Three proposed lower bounds for three attracting masses, 3, 7 and 9

In the 3D continuum (ħ = 1), three particles with masses 3, 7 and 9 have
H = p₁²/6 + p₂²/14 + p₃²/18 − 1/r₁₂ − 2/r₁₃ − 5/r₂₃.
E is the bottom of the spectrum at zero total momentum.
Test these claims.
(a) The local energy of exp(−1.05r₁₂ − 9r₁₃/4 − 315r₂₃/32) is at least its value for a large triangle, where the 1/r terms vanish and no cosine exceeds 1: E ≥ (−1.05 − 9/2 − 1575/32 − 3.15 − 189/32 − 315/32)/4.
(b) E is concave in the inverse masses and couplings, so they may be replaced by their means, 37/189 and 8/3. Hall and Post's bound then gives E ≥ −(9/8)·(8/3)²/(37/189).
(c) With reduced masses 2.1, 9/4 and 63/16, no pair can lie below its own ground state, so E ≥ −1.05 − 9/2 − 1575/32.

Final and intermediate bounds are rounded outwards (lower ones down, upper ones up) unless marked otherwise, with their coefficients rounded in the safe direction. The gap comes from the printed bounds.

1. A trial state. Any state's mean energy bounds E from above. Put r₁₂ = x + y, r₁₃ = x + z, r₂₃ = y + z, with volume r₁₂r₁₃r₂₃ dx dy dz. For the weight exp(−αx − βy − γz), let Π = αβγ. In units of 1/Π³, the overlap (the integral of 1) is 2(α + β + γ)(αβ + αγ + βγ) − 4Π, and the integral of 1/r₁₂ is 2α²β² + (α + β + γ)Π. By parts, ψ = e^(−F) has ⟨p²⟩ = ⟨∇²F⟩/2. Take ψ = exp(−r₁₂/2 − r₁₃ − 4r₂₃).
ψ² has (α, β, γ) = (3, 9, 10), Π = 270 and overlap 2·22·147 − 4·270 = 5388. 1/r₁₂ gives 2·27² + 5940 = 7398, 1/r₁₃ gives 2·30² + 5940 = 7740 and 1/r₂₃ gives 2·90² + 5940 = 22140.
Then p₁² gives (1/2)·7398 + 7740 = 11439, p₂² gives (1/2)·7398 + 4·22140 = 92259 and p₃² gives 7740 + 4·22140 = 96300. The kinetic energy is (1/6)·11439 + (1/14)·92259 + (1/18)·96300 = 96925/7 and the net attraction is 7398 + 2·7740 + 5·22140 = 133578.
Multiplying the exponents by λ gives ⟨H⟩ ≤ 2.5699λ² − 24.791λ. At λ ≈ 4.823, E ≤ −24.791²/(4·2.5699) ≤ −59.78.

2. A bound that holds. Each of these momenta is conjugate to its pair's separation, and is squared using p₁ + p₂ + p₃ = 0:
k₁₂ = 0.9p₁ − p₂/10, k₁₂² = 0.9p₁² + p₂²/10 − 0.09p₃²
k₁₃ = 0.95p₁ − p₃/20, k₁₃² = 0.95p₁² − 0.0475p₂² + p₃²/20
k₂₃ = 0.56p₂ − 0.44p₃, k₂₃² = −0.2464p₁² + 0.56p₂² + 0.44p₃²
The kinetic energy is at least 0.0747k₁₂² + 0.137k₁₃² + 0.125k₂₃², term by term:
p₁²: 0.9·0.0747 + 0.95·0.137 − 0.2464·0.125 ≤ 1/6
p₂²: 0.1·0.0747 − 0.0475·0.137 + 0.56·0.125 ≤ 1/14
p₃²: −0.09·0.0747 + 0.05·0.137 + 0.44·0.125 ≤ 1/18
As ak² − g/r ≥ −g²/(4a), E ≥ −(1/0.0747 + 4/0.137 + 25/0.125)/4 ≥ −60.65.

3. The claims.
(a) comes to −18.42 (rounded down), and is false: the trial state lies at least 41.36 below it. Those exponents are half the cusp values, so −1/(2r₁₂) − 1/r₁₃ − 5/(2r₂₃) is left over and the local energy has no lower bound.
(b) comes to −40.87 (rounded down), and is false: the trial state lies at least 18.91 below it. Concavity runs the other way: the symmetric system is the mean of the six relabellings of this one, so its energy is at least E.
(c) comes to −54.77 (rounded down), and is false: the trial state lies at least 5.01 below it. At zero total momentum the pairs' kinetic energies add up to the total only with the weights (mᵢ + mⱼ)/19, which are 10/19, 12/19 and 16/19.

Result: −60.65 ≤ E ≤ −59.78. The gap is 1.5% of the trial state's total binding, 59.78.